³⁶S in the d5/2–s1/2–d3/2 shell model with pairing and quadrupole forces

³⁶S is modelled as eight protons outside an inert ²⁸O core, in the finite basis of the orbits 0d5/2, 1s1/2 and 0d3/2 at ε = 0, 3.5 and 6 MeV. They interact only through pairing of time-reversed states, with G = 0.6 MeV (so that a J = 0 pair in one orbit gains (j + ½)G), and the force −0.12 MeV·(r₁r₂/b²)² P₂(cos θ₁₂) between distinct nucleons, for oscillator orbitals of length b. Bound the ground-state energy E, the lowest of 81 levels.

After allowing for any numerical error, bounds are rounded outwards (lower ones down, upper ones up). Gaps come from the printed numbers.

Diagonal elements of the interaction V, in MeV:
d5/2–d5/2, J = 0, 2, 4: −2.14, −0.03, 0.17
d5/2–s1/2, J = 2, 3: −0.05, 0.24
d5/2–d3/2, J = 1…4: −0.21, −0.02, 0.24, −0.05
s1/2–s1/2, J = 0: −0.60
s1/2–d3/2, J = 1, 2: 0.24, 0.05
d3/2–d3/2, J = 0, 2: −1.49, 0.18
Between J = 0 pairs in d5/2, s1/2, d3/2, V ≈ [−2.14, −1.45, −1.57; −1.45, −0.60, −1.19; −1.57, −1.19, −1.49].

Average over all determinants of (d5/2)⁶ (s1/2)². Pair counts times means of the unrounded V are 15·(−0.053) for d5/2–d5/2, 12·0.120 for d5/2–s1/2 and 1·(−0.600) for s1/2–s1/2. With Σε = 7, this centroid gives E ≤ 7.05.

H is the sum over 28 pairs of V + (ε₁ + ε₂)/7, whose lowest eigenvalues are at least −3.741 (J = 0), −0.187 (J = 2), 0.137 (J = 4) and 0.361 (J = 2). So E ≥ 28·(−3.741) ≥ −104.75. By Yang's bound one pair state holds at most 8·6/(2·12) = 2 pairs, so filling the multiplets gives E ≥ 2·(−3.741) + 10·(−0.187) + 16·0.137 ≥ −7.16.

Minimizing ⟨H⟩ over two-body density matrices that obey necessary conditions gives a lower bound. Coupled to good angular momentum, the matrix has 30 entries. D, Q and G require ⟨O†O⟩ ≥ 0 for O = aa, a†a† and a†a, and T1 and T2 require ⟨O†O + OO†⟩ ≥ 0 for a†a†a† and a†a†a, in blocks labelled by the rank of O. Where a row's optimum clearly violates a block not yet imposed, one is named.
conditions | blocks, largest size | E ≥ | gap | violated eigenvalue | time
D | 5, 5 | −104.7467 | 2544% | G(1): −5.1 | 10 ms
DQ | 10, 5 | −9.0427 | 349% | G(1): −1.0 | 20 ms
DG | 11, 8 | 5.9579 | 4.7% | Q(0): −0.084 | 50 ms
DQG | 16, 8 | 6.1439 | 0.44% | T2(1/2): −0.0026 | 70 ms
+T1 | 22, 10 | 6.1439 | 0.44% | T2(1/2): −0.0026 | 80 ms
+T2 | 29, 32 | 6.1614 | 0.041% | – | 0.2 s
From above, Hartree–Fock (50 ms) gives 7.0481, seniority 0 (5 states, 2 ms) gives 6.1713 and diagonalization (81 states, 6 ms) gives 6.1632. So 6.1614 ≤ E ≤ 6.1632 MeV, with the lower bound from the +T2 row, whose own certificate isn't printed. Gaps to that upper bound are shares of 4.36 MeV, the depth of V's lowest eigenvalue.

Of DQG's 6 G blocks, these matter most. Listed, from unrounded values, are the lowest eigenvalue at the DQ optimum, the MeV lost if the block is dropped, its squares' value in the trial state, and the main transitions in its leading square.
block | eigenvalue | loss | value | transitions
(1) | −1.00 | 0.14 | 0.003 | 96% d5/2→d5/2
(2) | −1.00 | 0.023 | 0.01 | 32% d3/2→s1/2, 30% d3/2→d5/2, 30% s1/2→d5/2
(3) | −1.00 | 0.0076 | 0.002 | 67% d5/2→d5/2, 26% d3/2→d3/2, 5% s1/2→d5/2

The orbits' occupations (uncertified), and the number of pairs in the fullest J = 0 state, with I the total spin:
optimum | d5/2 | s1/2 | d3/2 | pairs | ⟨I²⟩
DQ | 5.00 | 1.00 | 2.00 | 6.18 | −34.0
DQG | 5.90 | 1.70 | 0.40 | 1.19 | 0.0
+T1 | 5.90 | 1.70 | 0.40 | 1.19 | 0.0
+T2 | 5.90 | 1.70 | 0.40 | 1.19 | 0.0
Hartree–Fock | 6.00 | 2.00 | 0 | 1.00 | 0
seniority 0 | 5.90 | 1.70 | 0.40 | 1.19 | 0
diagonalization | 5.90 | 1.70 | 0.40 | 1.18 | 0

Neighbouring nuclei, with the same H, have these two lower bounds and upper bound:
nucleus | DQG | +T2 | E ≤
³⁴Si | −1.57 | −1.54 | −1.53
³⁵P | 2.35 | 2.73 | 3.13
³⁶S | 6.14 | 6.16 | 6.17
³⁷Cl | 11.66 | 12.44 | 13.04
³⁸Ar | 17.71 | 17.71 | 17.72
Removing a proton from ³⁶S changes E by −3.44 to −3.03 MeV. E(³⁵P) + E(³⁷Cl) − 2E(³⁶S) is between 2.83 and 3.85, so ³⁶S lies below its neighbours' mean.